Alignment of HgBr₂ in 10 GW/cm²

Treat HgBr₂ as a rigid linear rotor with B = 0.5447 GHz. A nonresonant laser of 10 GW/cm², polarized linearly, acts on its polarizability anisotropy of 11 Å³ (B3LYP/def2-TZVPPD). The coupling is 0.3163 GHz per Å³·GW/cm². In units of B, rounded, with constants dropped and nuclear spin ignored,

H = J² − 63.9 cos²θ,

where θ is the angle between axis and field. The angular momentum J has projection M = 2 on the field. Bound the lowest energy E in this sector, and its ⟨cos²θ⟩. All claims are about this model, not about experiment.

Bounds, including derived ones and the tabulated min U and max U, are rounded outwards (lower ones down, upper ones up). Slacks come from the printed numbers.

Put c = cos θ and write the state's θ dependence as (1 − c²)f(c). Then H takes f to −(1 − c²)f″ + 6cf′ + (6 − 63.9c²)f. Dropping the derivatives gives E ≥ −57.90, from c = −1. The field-free state f = 1 has ⟨c⟩ = 0 and ⟨c²⟩ = 1/7, so E ≤ −3.12.

For f = exp(∫W dc) the local energy is

U = 6 − 63.9c² + 6cW − (1 − c²)(W′ + W²),

and Barta's inequalities put E between its least and greatest values on [−1, 1]. The least is concave in W, so finding a good polynomial W is a convex problem.

W = 7c gives U = −1 − 63.9c² + 49c⁴, with minima −21.83 at c = ±0.81.

W = 9.79c − 3.52c³ gives U = −3.79 − 80.6541c² + 133.0857c⁴ − 81.312c⁶ + 12.3904c⁸, with minima −20.286 at c = ±0.74 and −20.280 at c = ±1.

W = 12.856c − 11.378c³ + 5.154c⁵ gives U ≈ −6.856 − 105.0507c² + 329.6559c⁴ − 497.8357c⁶ + 379.263c⁸ − 143.8481c¹⁰ + 26.5637c¹², with minima −19.648 at c = ±0.63 and −19.648 at c = ±0.88.

In the table, Ritz's upper bound uses a polynomial f of one degree more than W. Degree 25 gives E ≤ −19.36202940, which is 16.2 below the field-free state's energy. Slack is the distance from min U up to that bound, relative to 16.2. The moments are those of the dual optimum, an uncertified distribution on the lowest points of U.

degree of W | min U | slack | max U | Ritz | ⟨c²⟩ | time
1 | −21.9 | 16% | −1 | −15.0 | 0.627 | 30 ms
3 | −20.29 | 5.7% | −3 | −18.87 | 0.615 | 60 ms
5 | −19.65 | 1.8% | −6 | −19.340 | 0.615 | 90 ms
7 | −19.52 | 0.98% | −8 | −19.36165 | 0.615 | 100 ms
9 | −19.436 | 0.46% | −10.8 | −19.3620260 | 0.616 | 200 ms
11 | −19.409 | 0.29% | −12.2 | −19.36202938 | 0.617 | 200 ms

The state of degree 25 has ⟨c²⟩ = 0.618. Altogether −19.409 ≤ E ≤ −19.36202940, or about −10.55 GHz for HgBr₂. Barta's lower bound is closer than Ritz's upper one at degree 1.

E is concave in the coupling x = 63.9 of cos²θ, with slope −⟨cos²θ⟩. Lower bounds on either side (each from its own W), with the Ritz bound at x (rounded up), therefore enclose the slope. W of degree 1 gives E ≥ −4.8 at x = 33.9 and E ≥ −41.7 at 93.9, so (−4.8 + 19.3)/30 ≤ ⟨cos²θ⟩ ≤ (−19.3 + 41.7)/30, or 0.48 ≤ ⟨cos²θ⟩ ≤ 0.75. W of degree 3 gives E ≥ −3.8 at x = 33.9 and E ≥ −39.9 at 93.9, so (−3.8 + 19.3)/30 ≤ ⟨cos²θ⟩ ≤ (−19.3 + 39.9)/30, or 0.51 ≤ ⟨cos²θ⟩ ≤ 0.69. W of degree 11 gives E ≥ −13.43 at x = 53.9 and E ≥ −25.73 at 73.9, so (−13.43 + 19.36)/10 ≤ ⟨cos²θ⟩ ≤ (−19.36 + 25.73)/10, or 0.593 ≤ ⟨cos²θ⟩ ≤ 0.637.

Gaps and ratios use the printed bounds unless stated. Intermediate decimals and uncertified values are each rounded from full precision. The final lower bound is the table's at degree 11.